Quantum energy of a crystal with the triangular structure at T = 1/4

An infinite planar crystal has lattice vectors (1, 0) and (0, 1) along two unit axes at 60°, with A of mass 1 at (0, 0). Each pair along a unit vector n has energy ½κ(n·(u − u′))² in its in-plane displacements, with κ = 2 at distance 1 and κ = 1 at distance √3. With ħ and Boltzmann's constant 1, bound W, the excess of the quantum over the classical mean energy per mode.

Bounds are rounded outwards (lower ones down, upper ones up), and the gaps between them come from the printed numbers.

W is the mean of g = T(y coth y − 1), y = 2√x, over the eigenvalues x = ω² of D, the matrix of force constants. As a sum of 2Tx/(x + ν²) over Matsubara frequencies ν, g(x) has derivatives of alternating sign. Since (a − b)² ≤ 2a² + 2b² for each spring, x is at most twice the highest ω² of one atom with the rest clamped, so x ≤ 18.

Each site has six springs of 2 and six springs of 1, so its own block of D has eigenvalues 9, 9 and it adds to tr D² 2×9² + 6×4 + 6×1 = 192.

For k = 0, 1, …, the moments mₖ = ⟨xᵏ⟩ begin 1, 9, 96, 4455/4, 54423/4, 1375227/8, 17772573/8, 1866179709/64. The means of (18 − x)xᵏ begin 9, 66, 2457/4, 25767/4, 584001/8, 6981513/8.

A Gauss, Radau or Lobatto rule replaces the spectrum by a few weighted nodes with the same moments up to order K, fixing none, one or both ends of x's range as nodes. The others are the roots of a polynomial that is orthogonal under the weight which vanishes at those ends. The rule integrates a Hermite interpolant of g, whose remainder has one sign, so rules with a node at 0 give lower bounds and the others upper bounds.
K = 1: Lobatto gives (1/2) g(0) + (1/2) g(18), so W ≥ 0.935.
   Gauss gives g(9), so W ≤ 1.251.
K = 2: Radau gives (5/32) g(0) + (27/32) g(32/3), so W ≥ 1.166.
   Radau gives (27/32) g(22/3) + (5/32) g(18) ≈ 0.932 + 0.292, so W ≤ 1.224.
K = 3: Lobatto gives (521/4914) g(0) + 0.8158 g(819/88) + (359/4590) g(18) ≈ 0 + 1.040 + 0.146, so W ≥ 1.186.
   Gauss, from the roots of 20x² − 333x + 1077, gives 0.4142 g(4.394) + 0.5858 g(12.26) ≈ 0.331 + 0.879, so W ≤ 1.210.
K = 4: Radau, from the roots of 1436x² − 27612x + 116823, gives 0.052824 g(0) + 0.489563 g(6.28556) + 0.45761 g(12.943) ≈ 0 + 0.49136 + 0.70876, so W ≥ 1.2001.
   Radau, from the roots of 2084x² − 30996x + 85071, gives 0.3217 g(3.631) + 0.64783 g(11.242) + 0.03050 g(18) ≈ 0.2264 + 0.9241 + 0.0571, so W ≤ 1.2076.
K = 5: Lobatto, from the roots of 56714x² − 1020638x + 3963477, gives 0.04409 g(0) + 0.4283 g(5.669) + 0.515650 g(12.3269) + 0.011976 g(18) ≈ 0 + 0.40288 + 0.77630 + 0.02241, so W ≥ 1.2015.
   Gauss, from the roots of 8228x³ − 189976x² + 1198254x − 1710525, gives 0.1467 g(2.015) + 0.4778 g(7.733) + 0.3755 g(13.34) ≈ 0.0682 + 0.5449 + 0.5919, so W ≤ 1.2050.

Gaps are relative to the last row's midpoint, W ≈ 1.20, and some odd K are skipped.
K | W ≥ | W ≤ | gap/W
6 | 1.2033 | 1.2047 | 0.12%
7 | 1.20363 | 1.20421 | 0.048%
8 | 1.20390 | 1.20414 | 0.020%
10 | 1.203995 | 1.204042 | 0.0039%
12 | 1.2040126 | 1.2040215 | 0.00074%
14 | 1.2040159 | 1.2040177 | 0.00015%
15 | 1.20401620 | 1.20401700 | 6.7×10⁻⁵%
These rules and 18 exact moments took 0.1 s. The Wigner–Kirkwood series begins 3 − 128/15 + 264/7 − 96752/525 ≈ −152.1, with growing terms. At K = 8, knowing only x ≤ 36 gives W ≤ 1.20418, and having no ceiling W ≤ 1.20421, which multiply the gap by 1.2 and 1.3.

The derivatives of √x alternate too, so the K = 15 rules put the zero-point energy per mode at 1.45150 ≤ ⟨ω⟩/2 ≤ 1.45217.